A moment bootstrap for the Kondo lattice model on the ladder with unequal legs at n = 1

Spin-½ electrons move on an infinite one-dimensional lattice with sites A and B in each cell. Each site i also has a localized spin ½, labelled i′. Each cell's bonds, with the far end's cell offset in brackets, are of three types:
  α (one leg): A–A(1), with t = 1
  β (the other leg): B–B(1), with t = 0.5
  γ (rungs): A–B, with t = 1
Each site has three bonds.

  H = −Σ_bonds t T_ij + Σ_sites J_K S_i·S_i′,

with T_ij = Σ_σ (c†_iσ c_jσ + h.c.), q_i = n_i − 1 and S_i the spin at i. Here J_K = −8. There is n = 1 electron per site, and e is the ground-state energy per site. Which families of operators raise the lower bound on e most?

Bounds on e are rounded outwards (lower ones down, upper ones up). Gaps and percentages come from the rounded bounds.

For any operators O_a, the matrix ⟨O_a† O_b⟩ is positive semidefinite. The expectation values (moments) of a ground state averaged over the symmetries of H, particle–hole included, obey this. So the least energy of all symmetric moments that do, and that have the given density, is a lower bound, which a sum of squares certifies. Sites are named by position, so B1 is site B of cell 1. The equations of motion
  [c↑(A1), H] = −[c↑(A0) + c↑(B1) + c↑(A2)] − 4(S(A1′)·σ c(A1))↑,
  [c↑(B1), H] = −0.5 [c↑(B0) + c↑(B2)] − c↑(A1) − 4(S(B1′)·σ c(B1))↑
suggest which O to try, with σ the Pauli matrices.

Positive density matrices on single bonds, kept throughout, give e ≥ −3.43414. At that optimum the amplitudes g = ⟨c†_i↑ c_j↑⟩ around the unprimed orbital of site A have Σg² = 3 × 0.4167² ≈ 0.521, above Pauli's limit ⟨n↑⟩(1 − ⟨n↑⟩) = 0.500 × 0.500 ≈ 0.250. Operators are taken from windows: those of radius 0 and 1, counted in bonds, around the sites A0 B0 A1 B1 hold 4 and 8 sites. Taking as O every c_i and c†_i in the largest window gives −3.06830. That optimum has Σg² = 3 × 0.250² ≈ 0.188. The orbital is empty, spin up, spin down or doubly occupied with probabilities 0.045, 0.455, 0.455 and 0.045, for which Cauchy–Schwarz allows 0.455(√0.045 + √0.045)² ≈ 0.082, so no state has these moments. Adding b_iσ = (2n_i,−σ − 1)c_iσ and S_i′ c_i gives −2.58148.

Upper bounds come from trial states. Uncorrelated sites, filled at random so as to minimize just the on-site terms, have energy −2. A Fermi sea among frozen local spins (hardly any net spin) gives e ≤ −2.45422. Matrix-product states of bond dimension 16, 40 and 100 give e ≤ −2.47403, −2.48742 and −2.48937. A gap is the distance from a lower bound to −2.48937, relative to the energy −2 + 2.48937 = 0.48937 gained over the uncorrelated sites.

Each round now tries every remaining family and keeps the best. One-site operators fill the window of radius 1, and the others that of radius 0, which has 4 bonds. Here a pair i, j is a bond; a triple i, j, k is any three connected sites. Adjoints and all spin components are included, and an index may be primed. A ground state also has ⟨[H, O]⟩ = 0, which is tried for number-conserving O of low degree whose equation needs no new moments. Each entry is the rise of the rounded lower bound, in percent of the distance 0.09211 from −2.58148 to the upper bound, and 0 stands for anything under 0.05.
family | new moments at first | round 1 | round 2 | round 3 | round 4 | round 5 | round 6
{n_i, n_i², S_i S_i′, S_i, c†_i c_j} | 111 | 0.1 | 0.1 | 0 | 0 | 0.2 | 0
{c_i c_i, c_i c_j} | 15 | 0.1 | 0.1 | 0 | 0 | 0 | 0
q_i c_j | 36 | 1.4 | 1.4 | 0.9 | 1.3 | 1.8 | kept
S_i c_j | 124 | 14.8 | kept | kept | kept | kept | kept
c†_i c_j c_j | 34 | 1.1 | 1.2 | 1.4 | kept | kept | kept
S_i S_j | 66 | 0 | 0.4 | 0.1 | 0.1 | 0 | 0
S_i b_j | 124 | 13.7 | 13.7 | kept | kept | kept | kept
q_i b_j | 36 | 0.8 | 0.8 | 0.6 | 0.6 | 0.7 | 0.5
c†_i c_j c_k | 142 | 0 | 1.5 | 1.0 | 1.3 | kept | kept
q_i q_j c_k | 106 | 0 | 0 | 0 | 0 | 0.2 | 0.1
⟨[H, O]⟩ = 0 | 0 | 0.1 | 1.2 | 1.2 | 1.3 | 1.5 | 1.7
Once S_i c_j is in, the gain from c†_i c_j c_k grows from 0% to 1.5%. Once S_i c_j is in, the gain from ⟨[H, O]⟩ = 0 grows from 0.1% to 1.2%.

In the ladder each row adds to those above it. The last columns are some uncertified means at one optimum. Sums and limits use their unrounded values.
added | moments | largest matrix | seconds for this solve alone | lower bound | gap | S_i·S_i′ on A | S_i·S_i′ on B | T_ij on α | T_ij on β | T_ij on γ | Σg² | its Cauchy–Schwarz limit
bonds only | 79 | 10 | <0.1 | −3.43414 | 193% | 0.169 | 0.169 | 1.667 | 1.667 | 1.667 | 0.521 | 0.211
c_i | 82 | 10 | <0.1 | −3.06830 | 118% | 0.227 | 0.227 | 1.000 | 1.000 | 1.000 | 0.188 | 0.082
{b_i, S_i′ c_i} | 107 | 24 | <0.1 | −2.58148 | 19% | 0.199 | 0.222 | 0.776 | 0.430 | 0.806 | 0.116 | 0.161
S_i c_j | 231 | 40 | <0.1 | −2.56783 | 16% | 0.196 | 0.219 | 0.794 | 0.472 | 0.784 | 0.117 | 0.167
S_i b_j | 371 | 56 | 0.2 | −2.55519 | 13% | 0.195 | 0.218 | 0.788 | 0.461 | 0.785 | 0.116 | 0.168
c†_i c_j c_j | 433 | 64 | 0.2 | −2.55387 | 13% | 0.195 | 0.218 | 0.789 | 0.463 | 0.783 | 0.116 | 0.169
c†_i c_j c_k | 622 | 88 | 0.6 | −2.55263 | 13% | 0.195 | 0.218 | 0.789 | 0.460 | 0.778 | 0.116 | 0.168
q_i c_j | 660 | 96 | 0.6 | −2.55094 | 13% | 0.195 | 0.219 | 0.790 | 0.458 | 0.773 | 0.115 | 0.168
⟨[H, O]⟩ = 0 | 660 | 96 | 0.6 | −2.54938 | 12% | 0.196 | 0.219 | 0.773 | 0.449 | 0.773 | 0.112 | 0.165
all the others at once | 1114 | 116 | 2 | −2.54777 | 12% | 0.197 | 0.219 | 0.768 | 0.451 | 0.773 | 0.111 | 0.165
A spin with three neighbours has Σ_j S_i·S_j ≥ −1.25. In the row 'c_i', the unprimed orbital of site A holds a spin with probability 0.910, which allows −1.138, yet the sum is −1.401. The later rows respect this to 0.01 on that orbital.

From the bound −2.54938 after round 6, leaving out {b_i, S_i′ c_i} costs 0.16668; c_i costs 0.14391; S_i c_j costs 0.01748; S_i b_j costs 0.00992; c†_i c_j c_j costs 0.00236; c†_i c_j c_k costs 0.00208; q_i c_j costs 0.00188; ⟨[H, O]⟩ = 0 costs 0.00156.

The gap 0.05840 of the best bound splits among the terms of H by the difference of their uncertified means:
term | coefficient per site | mean in the bound | in the best trial state | part of the gap
S_i·S_i′ on A | −4 | 0.1967 | 0.2002 | −0.014
S_i·S_i′ on B | −4 | 0.2194 | 0.2221 | −0.011
T_ij on α bonds | −0.5 | 0.7678 | 0.6590 | 0.054
T_ij on β bonds | −0.25 | 0.4507 | 0.3304 | 0.030
T_ij on γ bonds | −0.5 | 0.7735 | 0.7761 | −0.001

Result: −2.54777 ≤ e ≤ −2.48937, a gap of 12%. The best mean-field energy found, −2.45422, is too high by 0.03515 to 0.09355.